The order of the low levels of two electrons on charges 1, 1/2 and 1 (isosceles triangle with apex angle 90°, R = 3 bohr)

Two electrons move in the continuum around fixed point charges: X(1) and X(3) are each a distance R from X(2), at an angle of 90°, where R = 3. In atomic units Ĥ = h₁ + h₂ + 1/r₁₂, with h = −∇²/2 − 1/r_X(1) − (1/2)/r_X(2) − 1/r_X(3). Energies omit the Coulomb energy among the centres, 2·(1/2)/3 + 1/4.243 ≈ 0.569. The point group is C2v, with X(1) at (0, 2.12, −0.42), X(2) at (0, 0, 1.70) and X(3) at (0, −2.12, −0.42). Levels are numbered 1¹A₁, 2¹A₁, … in each sector. How much of their order can be proved?

Bounds are rounded outwards (lower ones down, upper ones up). Gaps come from the printed numbers.

The states of h below −0.15 are counted by the eigenvalues above 1 of its Birman–Schwinger kernel. Expanding that in 1518 Sturmians, with a bound on the rest, shows that eigenvalue number 30 is at most 0.977, so there are only 29: 12×a₁ + 7×b₂ + 7×b₁ + 3×a₂. Gaussian orbitals |i⟩ approximate those, and 3×a₁ + 2×b₂ + a₂ + b₁ more allow for correlation. Bounds on their residuals prove h ≥ Σ eᵢ|i⟩⟨i| − 0.15(1 − P), where P projects on all 36. These are the main ones used below, with their radius about the centre of charge, their mean inverse distance from each kind of centre (which shows where they sit) and their e:

orbital | √⟨r²⟩ | ⟨1/r_X(1)⟩ | ⟨1/r_X(2)⟩ | e
1a₁ | 2.34 | 0.58 | 0.43 | −0.9695
1b₂ | 2.68 | 0.67 | 0.33 | −0.8557
2a₁ | 2.98 | 0.37 | 0.64 | −0.5911
1b₁ | 3.57 | 0.30 | 0.31 | −0.4872
3a₁ | 3.7 | 0.36 | 0.28 | −0.4351
4a₁ | 5.1 | 0.25 | 0.23 | −0.3907
1a₂ | 4.8 | 0.26 | 0.23 | −0.3393
3b₂ | 5.9 | 0.25 | 0.19 | −0.3299

Without repulsion a configuration has its bare energy, the sum of its e. A state with an electron outside P is only known to lie above −0.9695 − 0.15 = −1.1195, a ceiling on every bound from these orbitals. Bazley's projection restores part of the repulsion: by Cauchy–Schwarz, 1/r₁₂ is at least the operator that is (Q r₁₂ Q)⁻¹ on a set Q of configurations and 0 elsewhere, so that replacement lowers every level. Here Q holds all 1296 products, and the true Ĥ in the same space gives upper bounds (23 s). Each gap is relative to the level's distance below the one-electron ion at −0.969.

level | leading configuration (uncertified) | its bare energy | lower | upper | gap
1¹A₁ | (1a₁)² 76% | −0.9695 − 0.9695 = −1.9390 | −1.608 | −1.602 | 0.95%
1³B₂ | 1a₁ 1b₂ 98% | −0.9695 − 0.8557 = −1.8252 | −1.576 | −1.572 | 0.66%
1¹B₂ | 1a₁ 1b₂ 77% | −0.9695 − 0.8557 = −1.8252 | −1.350 | −1.328 | 6.1%
2¹A₁ | (1b₂)² 45% | −0.8557 − 0.8557 = −1.7114 | −1.324 | −1.308 | 4.7%
1³A₁ | 1a₁ 2a₁ 93% | −0.9695 − 0.5911 = −1.5606 | −1.290 | −1.282 | 2.6%
3¹A₁ | 1a₁ 2a₁ 44% | −0.9695 − 0.5911 = −1.5606 | −1.218 | −1.203 | 6.4%
1³B₁ | 1a₁ 1b₁ 89% | −0.9695 − 0.4872 = −1.4567 | −1.212 | −1.207 | 2.1%
1¹B₁ | 1a₁ 1b₁ 78% | −0.9695 − 0.4872 = −1.4567 | −1.188 | −1.182 | 2.8%
2³B₂ | 1b₂ 2a₁ 86% | −0.8557 − 0.5911 = −1.4468 | −1.187 | −1.179 | 3.8%
2¹B₂ | 1b₂ 2a₁ 41% | −0.8557 − 0.5911 = −1.4468 | −1.175 | −1.167 | 4.0%
2³A₁ | 1a₁ 4a₁ 65% | −0.9695 − 0.3907 = −1.3602 | −1.174 | −1.170 | 2.0%
4¹A₁ | 1a₁ 4a₁ 66% | −0.9695 − 0.3907 = −1.3602 | −1.159 | −1.153 | 3.3%
3³A₁ | 1a₁ 3a₁ 59% | −0.9695 − 0.4351 = −1.4046 | −1.153 | −1.145 | 4.5%
3³B₂ | 1a₁ 3b₂ 55% | −0.9695 − 0.3299 = −1.2994 | −1.138 | −1.134 | 2.4%
1¹A₂ | 1a₁ 1a₂ 51% | −0.9695 − 0.3393 = −1.3088 | −1.136 | −1.132 | 2.5%
3¹B₂ | 1a₁ 3b₂ 59% | −0.9695 − 0.3299 = −1.2994 | −1.130 | −1.123 | 4.5%
1³A₂ | 1a₁ 1a₂ 52% | −0.9695 − 0.3393 = −1.3088 | −1.127 | −1.122 | 3.3%

The same calculation puts every other level at −1.120 or above, so exactly 9·1 + 8·3 = 33 states lie lower, counting each level's spin and spatial degeneracy. The proved order is 1¹A₁ < 1³B₂ < 1¹B₂ < 2¹A₁ < 1³A₁ < {3¹A₁, 1³B₁} < {1¹B₁, 2³B₂} < {2¹B₂, 2³A₁} < {4¹A₁, 3³A₁} < {3³B₂, 1¹A₂} < {3¹B₂, 1³A₂}, with overlapping enclosures in braces. Repulsion puts 2³A₁ below 3³A₁, although 1a₁ 4a₁ starts 0.0444 above 1a₁ 3a₁.

Separate Temple–Lehmann bounds with correlated Gaussians narrow 1¹A₁ to [−1.60292023, −1.60291675], 1³B₂ to [−1.57276922, −1.57276782], 1¹B₂ to [−1.3324940, −1.3324727] and 2¹A₁ to [−1.311455, −1.311362].

Where one configuration makes up at least half of both a triplet and a singlet of the same symmetry, the best of these enclosures test Hund's rule. The means are those of the pure configuration in each spin:

configuration | levels | ⟨r₁₂⟩ | ⟨1/r₁₂⟩ | singlet − triplet | lower level
1a₁ 1b₂ | 1³B₂, 1¹B₂ | 4.21, 2.18 | 0.263, 0.621 | [0.24027382, 0.24029652] | triplet
1a₁ 1b₁ | 1³B₁, 1¹B₁ | 4.19, 3.75 | 0.277, 0.339 | [0.019, 0.030] | triplet
1a₁ 4a₁ | 2³A₁, 4¹A₁ | 5.25, 5.16 | 0.220, 0.256 | [0.011, 0.021] | triplet
1a₁ 3b₂ | 3³B₂, 3¹B₂ | 5.85, 5.81 | 0.206, 0.232 | [0.004, 0.015] | triplet
1a₁ 1a₂ | 1³A₂, 1¹A₂ | 4.95, 4.89 | 0.241, 0.265 | [−0.014, −0.005] | singlet